Coupled CH₃ tops in 1,1-dimethylcyclopropane

In 1,1-dimethylcyclopropane (SMILES CC1(C)CC1), top 1 is a CH₃ on C and top 2 a CH₃ on C. Let φᵢ be top i's angle from the potential's minimum, right-handed about the bond that points out to it. With pᵢ = −i∂/∂φᵢ, yᵢ = 1 − cos 3φᵢ and sᵢ = sin 3φᵢ, the model on the torus is, in cm⁻¹,

H = 5.46p₁² + 5.46p₂² − 0.13p₁p₂ + 588y₁ + 588y₂ + 42y₁y₂ − 45s₁s₂.

The potential was fitted to MP2/def2-TZVP energies of relaxed structures (rms error 4 cm⁻¹), and the kinetic terms come from the moments of inertia; the rounded numbers define H. Each pᵢ is conserved modulo 3. Let E(σ₁,σ₂) be the lowest level with pᵢ ≡ σᵢ, and bound E(0,0), E(1,0), E(1,1) and E(1,−1) well enough to order them. All claims are about this model, not about experiment.

Bounds, including derived ones and the separated tops' levels, are rounded outwards (lower ones down, upper ones up), unless marked ≈. The percentage comes from the printed numbers.

First separate the tops, using −0.13p₁p₂ ≥ −0.065(p₁² + p₂²), 42y₁y₂ ≥ 0 and −45s₁s₂ ≥ −22.5(s₁² + s₂²). Then H ≥ h₁ + h₂, with h₁ = 5.395p₁² + 588y₁ − 22.5s₁² and h₂ the same for top 2. Plane waves with a bounded tail give their two lowest levels from below: h₁ has 112.399 and 331.945 for σ = 0, and 112.399 and 331.945 for σ = ±1. The sum of the two tops' lowest levels bounds a sector's lowest level. The smaller sum with one top excited, β, bounds its next level.

In every sector the separable bound is 224.798, and β = 444.344.

Against the upper bound E(0,0) ≤ 234.426013 found below, this is 9.63 too low (4.1% of E(0,0), in 300 ms), whereas the product state closest to the last Ritz vector below gives E(0,0) ≤ 234.518, 0.092 higher. Switching on one coupling at a time (uncertified), −0.13p₁p₂ moves the level by −0.0040 and leaves a slack of 1.4; 42y₁y₂ moves the level by 0.44 and leaves a slack of 0.44; −45s₁s₂ moves the level by −0.13 and leaves a slack of 7.8.

In waves with pᵢ = σᵢ + 3kᵢ, the diagonal is the kinetic energy plus 1218, and the elements for a step in (p₁, p₂) are −315 for ±(3, 0), −315 for ±(0, 3), 21.75 for ±(3, 3) and −0.75 for ±(3, −3). Keep |kᵢ| ≤ M. The Ritz vector's mean and variance, evaluated exactly, go into Temple's inequality with β. In the table it first beats the separable bound at M = 3, where it is 236.55 − 2349.3/(444.344 − 236.55) ≈ 225.2 for E(0,0). Differences between sectors are taken before the levels' bounds are rounded.

M | E(0,0) | E(1,0) − E(0,0) | E(1,1) − E(1,−1) | time
1 | [−1351, 396] | [−1919, 1751] | [−2133, 2142] | 7 ms
2 | [163, 259] | [−98, 98] | [−105, 105] | 20 ms
3 | [225, 237] | [−13, 12] | [−15, 15] | 30 ms
4 | [233.78, 234.53] | [−0.9, 0.8] | [−1.2, 1.2] | 40 ms
5 | [234.404, 234.429] | [−0.033, 0.026] | [−0.044, 0.044] | 60 ms
6 | [234.42560, 234.42605] | [−0.0007, 0.0005] | [−0.0010, 0.0010] | 90 ms
7 | [234.426008, 234.426013] | [−0.1×10⁻⁵, 1.3×10⁻⁵] | [−1.2×10⁻⁵, 1.2×10⁻⁵] | 100 ms
8 | [234.426012, 234.426013] | [7.224×10⁻⁶, 7.320×10⁻⁶] | [−10×10⁻⁸, 10×10⁻⁸] | 200 ms
9 | [234.426012, 234.426013] | [7.2853×10⁻⁶, 7.2858×10⁻⁶] | [−4.8×10⁻¹⁰, 4.8×10⁻¹⁰] | 200 ms
10 | [234.426012, 234.426013] | [7.2856×10⁻⁶, 7.2857×10⁻⁶] | [−1.8×10⁻¹², 1.5×10⁻¹²] | 400 ms
11 | [234.426012, 234.426013] | [7.2856×10⁻⁶, 7.2857×10⁻⁶] | [−1.786×10⁻¹³, −1.708×10⁻¹³] | 400 ms
12 | [234.426012, 234.426013] | [7.2856×10⁻⁶, 7.2857×10⁻⁶] | [−1.7469×10⁻¹³, −1.7467×10⁻¹³] | 400 ms

The sign of E(1,0) − E(0,0) is fixed at M = 8 and the sign of E(1,1) − E(1,−1) is fixed at M = 11. The last row's bounds also put E(1,1) − E(1,0) in [7.2856×10⁻⁶, 7.2857×10⁻⁶], so the order in 1,1-dimethylcyclopropane is E(0,0) < E(1,0) < E(1,1) < E(1,−1). The splitting E(1,0) − E(0,0) is 218.41 to 218.42 kHz. For independent tops the splittings would add; here the mean of E(1,±1) departs from that by an amount in [3.84×10⁻¹³, 3.85×10⁻¹³]. Alone, and uncertified, −0.13p₁p₂ would make E(1,1) − E(1,−1) equal to −1.9×10⁻¹³, and −45s₁s₂ to 1.6×10⁻¹⁵.

Gaps and ratios use the printed bounds unless stated. Intermediate decimals and uncertified values are each rounded from full precision. The conclusions use the row M = 12.